Order of two Bloch levels at M in a hexagonal lattice with space group P321

A particle in the infinite continuum has H = −∇² + V, with

V = −0.4 C₁ − 0.1 C₂ + 0.1 C₃
C₁ = cos z
C₂ = cos(x − z) + cos(y + z) + cos(x − y + z)
C₃ = sin(2x − y) − sin(x − 2y) − sin(x + y)

The coordinates are the phases bᵢ·r of the cell's reciprocal basis, so ∇² = ∂x² + ∂x∂y + ∂y² + 0.25∂z², with energies in units of ħ²b₁²/2m. Reciprocal vectors G = (h, j, l) have integer entries, and |G|² = h² + hj + j² + 0.25l².

At Bloch vector k = (1/2, 0, 0), sector A is odd under (x, y, z) → (−x, −x + y, −z). Sector B is even under (−x, −x + y, −z). Bound their lowest levels, E_A and E_B, and Δ = E_B − E_A.

Bounds are rounded outwards (lower ones down, upper ones up). Percentages, and bounds on Δ for this V, come from the printed numbers.

Term by term V ≥ −(0.4×1 + 0.1×3 + 0.1×3) = −1, and subdividing the cell proves V ≥ v = −0.701.

Sector A has symmetrized waves of kinetic energy 0.25, 0.5, 0.5, …, of which 16 are needed.

function | kinetic energy t | mean square
f₁ = sin(x/2) | 0.25 | 1/2
f₂ = sin(x/2 + z) | 0.5 | 1/2
f₃ = sin(x/2 − z) | 0.5 | 1/2
f₄ = cos(x/2 − y) sin z | 1 | 1/4
f₅ = sin(x/2 + 2z) | 1.25 | 1/2
f₆ = sin(x/2 − 2z) | 1.25 | 1/2
f₇ = cos(3x/2 − y) − cos(x/2 + y) | 1.75 | 1
f₈ = sin(3x/2 − y + z) + sin(x/2 + y + z) | 2 | 1
f₉ = cos(3x/2 − y − z) − cos(x/2 + y − z) | 2 | 1
f₁₀ = sin(3x/2) | 2.25 | 1/2
f₁₁ = sin(3x/2 − z) | 2.5 | 1/2
f₁₂ = sin(3x/2 − y + 2z) + sin(x/2 + y + 2z) | 2.75 | 1
f₁₃ = cos(3x/2 − 2y) − cos(x/2 − 2y) | 3.25 | 1
f₁₄ = cos(3x/2 − 2y + z) − cos(x/2 − 2y − z) | 3.5 | 1
f₁₅ = cos(5x/2 − y) − cos(3x/2 + y) | 4.75 | 1
f₁₆ = cos(5x/2 − y + z) − cos(3x/2 + y + z) | 5 | 1

C₁f₁ = (1/2) f₂ + (1/2) f₃
C₂f₁ = −(1/2) f₃ − f₄ + (1/2) f₈ + (1/2) f₁₁
C₃f₁ = (1/2) f₇ + (1/2) f₁₃ − (1/2) f₁₅
Vf₁ = −0.2 f₂ − 0.15 f₃ + 0.1 f₄ + 0.05 f₇ − 0.05 f₈ − 0.05 f₁₁ + 0.05 f₁₃ − 0.05 f₁₅
C₁f₂ = (1/2) f₁ + (1/2) f₅
C₂f₂ = −(1/2) f₆ + (1/2) f₁₀ + (1/2) f₁₂
C₃f₂ = (1/2) f₉ + (1/2) f₁₄ − (1/2) f₁₆
Vf₂ = −0.2 f₁ − 0.2 f₅ + 0.05 f₆ + 0.05 f₉ − 0.05 f₁₀ − 0.05 f₁₂ + 0.05 f₁₄ − 0.05 f₁₆

So f₁ has energy θ = 0.25, and squared couplings (after normalization) w₂ = 0.2² = 0.04, w₃ = 0.15² = 0.0225, w₄ = 0.1²/2 = 0.005, w₇ = 0.05²×2 = 0.005, w₈ = 0.05²×2 = 0.005, w₁₁ = 0.05² = 0.0025, w₁₃ = 0.05²×2 = 0.005 and w₁₅ = 0.05²×2 = 0.005. Orthogonal to f₁ and f₂, H ≥ t + v ≥ 0.5 − 0.701 = −0.201. So E = −0.254 is a lower bound if the Schur complement of H − E on f₁ and f₂ is nonnegative. Each other function lowers that by at most the product of its couplings over t + v − E, which leaves 1/2 × [[a, b], [b, c]], with
a = 0.504 − 0.0225/0.053 − 0.005/0.553 − 0.005/1.303 − 0.005/1.553 − 0.0025/2.053 − 0.005/2.803 − 0.005/4.303 ≥ 0.0592
c = 0.754 − 0.0425/0.803 − 0.005/1.553 − 0.0025/1.803 − 0.005/2.303 − 0.005/3.053 − 0.005/4.553 ≥ 0.6915
b = −0.2
As a > 0 and ac ≥ b², E_A ≥ −0.254. From above, f₁ + u f₂ has energy (0.25 − 0.4 u + 0.5 u²)/(1 + u²), and u = 0.55 gives E_A ≤ 0.140.

Sector B starts at t = 0.25, 0.5, 0.5, …, of which 16 are needed.

function | t | mean square
g₁ = cos(x/2) | 0.25 | 1/2
g₂ = cos(x/2 + z) | 0.5 | 1/2
g₃ = cos(x/2 − z) | 0.5 | 1/2
g₄ = cos(x/2 − y) cos z | 1 | 1/4
g₅ = cos(x/2 − 2z) | 1.25 | 1/2
g₆ = cos(3x/2 − y) + cos(x/2 + y) | 1.75 | 1
g₇ = sin(3x/2 − y) − sin(x/2 + y) | 1.75 | 1
g₈ = cos(x/2 − y) cos 2z | 1.75 | 1/4
g₉ = cos(3x/2 − y + z) + cos(x/2 + y + z) | 2 | 1
g₁₀ = sin(3x/2 − y + z) − sin(x/2 + y + z) | 2 | 1
g₁₁ = cos(3x/2 − z) | 2.5 | 1/2
g₁₂ = cos(3x/2 − 2z) | 3.25 | 1/2
g₁₃ = sin(3x/2 − 2y) + sin(x/2 − 2y) | 3.25 | 1
g₁₄ = sin(3x/2 − 2y − z) + sin(x/2 − 2y + z) | 3.5 | 1
g₁₅ = sin(5x/2 − y) − sin(3x/2 + y) | 4.75 | 1
g₁₆ = sin(5x/2 − y − z) − sin(3x/2 + y − z) | 5 | 1

C₁g₁ = (1/2) g₂ + (1/2) g₃
C₂g₁ = (1/2) g₃ + g₄ + (1/2) g₉ + (1/2) g₁₁
C₃g₁ = (1/2) g₇ − (1/2) g₁₃ + (1/2) g₁₅
Vg₁ = −0.2 g₂ − 0.25 g₃ − 0.1 g₄ + 0.05 g₇ − 0.05 g₉ − 0.05 g₁₁ − 0.05 g₁₃ + 0.05 g₁₅
C₁g₃ = (1/2) g₁ + (1/2) g₅
C₂g₃ = (1/2) g₁ + (1/2) g₆ + g₈ + (1/2) g₁₂
C₃g₃ = (1/2) g₁₀ − (1/2) g₁₄ + (1/2) g₁₆
Vg₃ = −0.25 g₁ − 0.2 g₅ − 0.05 g₆ − 0.1 g₈ + 0.05 g₁₀ − 0.05 g₁₂ − 0.05 g₁₄ + 0.05 g₁₆

Here θ = 0.25, and w₂ = 0.2² = 0.04, w₃ = 0.25² = 0.0625, w₄ = 0.1²/2 = 0.005, w₇ = 0.05²×2 = 0.005, w₉ = 0.05²×2 = 0.005, w₁₁ = 0.05² = 0.0025, w₁₃ = 0.05²×2 = 0.005 and w₁₅ = 0.05²×2 = 0.005. Keeping g₁ and g₃, with E = −0.293 below 0.5 − 0.701:
a = 0.543 − 0.04/0.092 − 0.005/0.592 − 0.005/1.342 − 0.005/1.592 − 0.0025/2.092 − 0.005/2.842 − 0.005/4.342 ≥ 0.0887
c = 0.793 − 0.04/0.842 − 0.01/1.342 − 0.005/1.592 − 0.0025/2.842 − 0.005/3.092 − 0.005/4.592 ≥ 0.7313
b = −0.25
As a > 0 and ac ≥ b², E_B ≥ −0.293. From above, g₁ + u g₃ has energy (0.25 − 0.5 u + 0.5 u²)/(1 + u²), and u = 0.62 gives E_B ≤ 0.096.

So far −0.433 ≤ Δ ≤ 0.35, which leaves the order open. Now let P project on a sector's n functions of least kinetic energy, listed above or not. Ritz's upper bound ignores the rest. Schur's lower bound keeps the couplings to them, but lowers V to −0.701 among them. Aronszajn's lowers W = V + 0.701 ≥ 0 to WP(PWP)⁻¹PW, and also bounds the second level, which Temple's inequality needs.

sector | n | Ritz (upper) | Schur | Aronszajn | Temple | (upper − best lower)/splitting | time
A | 1 | 0.25 | −0.32 | −0.24 | no bound | 647% | 3 ms
A | 3 | 0.096 | 0.048 | 0.053 | −0.079 | 57% | 3 ms
A | 7 | 0.085 | 0.069 | 0.070 | 0.012 | 20% | 4 ms
A | 16 | 0.0779 | 0.0723 | 0.0725 | 0.0364 | 7.1% | 6 ms
A | 38 | 0.0745 | 0.0732 | 0.0732 | 0.0601 | 1.7% | 10 ms
A | 91 | 0.0733483 | 0.0733413 | 0.0733414 | 0.0731903 | 0.0091% | 23 ms
A | 203 | 0.07334201 | 0.07334172 | 0.07334172 | 0.07333246 | 0.00038% | 93 ms
B | 1 | 0.25 | −0.38 | −0.26 | no bound | 673% | 4 ms
B | 3 | 0.032 | −0.041 | −0.027 | −2.471 | 78% | 4 ms
B | 7 | 0.024 | −0.024 | −0.016 | −0.110 | 53% | 4 ms
B | 17 | 0.0022 | −0.0033 | −0.0031 | −0.0332 | 7.0% | 6 ms
B | 40 | −0.0012 | −0.0026 | −0.0026 | −0.0145 | 1.8% | 11 ms
B | 95 | −0.0024063 | −0.0024129 | −0.0024129 | −0.0025345 | 0.0087% | 27 ms
B | 214 | −0.00241242 | −0.00241256 | −0.00241256 | −0.00241640 | 0.00018% | 0.1 s

Hence −0.07575457 ≤ Δ ≤ −0.07575414, and B is lower. Among all the levels at this k (uncertified), E_A is band 2 and E_B is band 1.

First-order perturbation theory gives Δ = 0, missing the splitting. Second order gives 0.25 − 0.0625/0.25 − 0.005/0.75 − 0.005/1.5 − 0.005/1.75 − 0.0025/2.25 − 0.005/3 − 0.005/4.5 ≈ −0.017 for A, which is provably too low, by about 119% of |Δ|. For B it gives 0.25 − 0.1025/0.25 − 0.005/0.75 − 0.005/1.5 − 0.005/1.75 − 0.0025/2.25 − 0.005/3 − 0.005/4.5 ≈ −0.177, which is provably too low, by about 230% of |Δ|.

By Hellmann–Feynman, ⟨C⟩ is a level's slope in that term's amplitude. Every term has mean 0 in f₁ and g₁. The means in the converged states are uncertified, and the last column is proved.

term | mean in state A | in state B | Δ without the term
C₁ | 0.68 | 0.73 | [−0.000001, 0.000001]
C₂ | −0.13 | 0.67 | [−0.000001, 0.000001]
C₃ | −0.13 | −0.11 | [−0.0765, −0.0764]